Young-diagram inequalities for the SU(5) two-leg ladder

For each n ∈ ℤ, the sites aₙ and bₙ have five states (colours), P swaps two sites, and

H = Σₙ [2 [P(aₙ, aₙ₊₁) + P(bₙ, bₙ₊₁)] + P(aₙ, bₙ)].

Bound the ground-state energy per cell, e, in exact rationals.

Bounds are rounded outwards (lower ones down, upper ones up), but values after ≈ are rounded to the nearest. The gap and percentages come from the printed bounds.

Averaged over n, let x = ⟨P(aₙ, aₙ₊₁) + P(bₙ, bₙ₊₁)⟩/2 and y = ⟨P(aₙ, bₙ)⟩, so that e = 4x + y. A block here is two groups of sites, with one coupling inside each and one between them. The sum P(A) of all swaps in a group equals Σ(column − row) over the boxes of its Young diagram, which has at most five rows and is written by row lengths. The swaps across are P(A; B) = P(A ∪ B) − P(A) − P(B), and α⊗β → γ gives the diagrams of A, B and A ∪ B. A block's lowest level, averaged over its images under the lattice's symmetries, is a linear inequality on the means, and a linear program combines these.

Single bonds give x ≥ −1 and y ≥ −1, so e ≥ −4 − 1 = −5. Such blocks of three, four, five or six gain nothing in x and y alone.

Bring in the uncoupled p = ⟨P(aₙ, bₙ₊₁) + P(bₙ, aₙ₊₁)⟩/2 and q = ⟨P(aₙ, aₙ₊₂) + P(bₙ, bₙ₊₂)⟩/2, which must cancel in the end:
- 3P(a₁, b₂, a₃; a₂) − P(a₁, b₂, a₃) is least for [111]⊗[1] → [1111], at 3(−6 + 3) − (−3) = −6, tied with [21]⊗[1] → [211] and [3]⊗[1] → [31], so 6x + 3y − 2p − q ≥ −6.
- P(b₁, b₂, a₃, a₄; a₂, b₃) − P(a₂, b₃) is least for [1111]⊗[2] → [21111], at (−9 + 6 − 1) − 1 = −5, tied with [211]⊗[11] → [21111], [211]⊗[2] → [2211] and [22]⊗[2] → [222], so 2x + 2y + p + 2q ≥ −5.
- 2P(a₁, a₃; a₂) − P(a₁, a₃) is least for [11]⊗[1] → [111], at 2(−3 + 1) − (−1) = −3, tied with [2]⊗[1] → [21], so 4x − q ≥ −3.
Then e = (6/7)x + (1/7)(6x + 3y − 2p − q) + (2/7)(2x + 2y + p + 2q) + (3/7)(4x − q) ≥ −6/7 − 6/7 − 10/7 − 9/7 = −31/7 ≈ −4.4286. An optimal point is x = −1, y = −3/7, p = −1/7, q = −1.

All two-group blocks of up to six among seven consecutive sites (ordered a₁, b₁, a₂, …), with 7 unknowns, give e ≥ −61/14 ≈ −4.3571 from 7 inequalities, a separate certificate that is not printed. The uncoupled p and q were picked with hindsight, by trying subsets of the means in this program's certificate.

From above, take products of antisymmetrized blocks. A swap is −1 inside one, and between blocks its mean is the chance of equal colours. Periods of 1, 2, 3, 4 and 5 cells were searched.
- Single sites, repeated every two cells: give colour 1 to a₁, b₂ and colour 2 to b₁, a₂. Then x = 0 and y = 0, so e ≤ 0.
- Pairs, repeated every four cells: antisymmetrize a₁a₂ in colours {1, 2}, b₁b₂ in colours {3, 4}, a₃a₄ in colours {3, 4} and b₃b₄ in colours {1, 2}. Then x = (−4×1 + 4×0)/8 = −1/2 and y = 0, so e ≤ −2.
- Up to five sites, repeated every five cells: antisymmetrize a₁b₁a₂b₂a₃ in a singlet and b₃a₄b₄a₅b₅ in a singlet. Then x = (−6×1 + 4×1/5)/10 = −13/25 and y = (−4×1 + 1/5)/5 = −19/25, so e ≤ −71/25 = −2.84.

Numerically, weighted clusters of 7 sites certify e ≥ −4.128 (0.1 s), and a matrix-product state of bond dimension 32 certifies e ≤ −3.270 (17 s). The gap between the rational bounds −61/14 (from all two-group blocks) and −71/25 is 1.52, about 36% of the best upper bound's depth below the infinite-temperature energy of 1.

The matrix-product state has x = −0.738, y = −0.319, p = 0.013 and q = −0.243 (uncertified).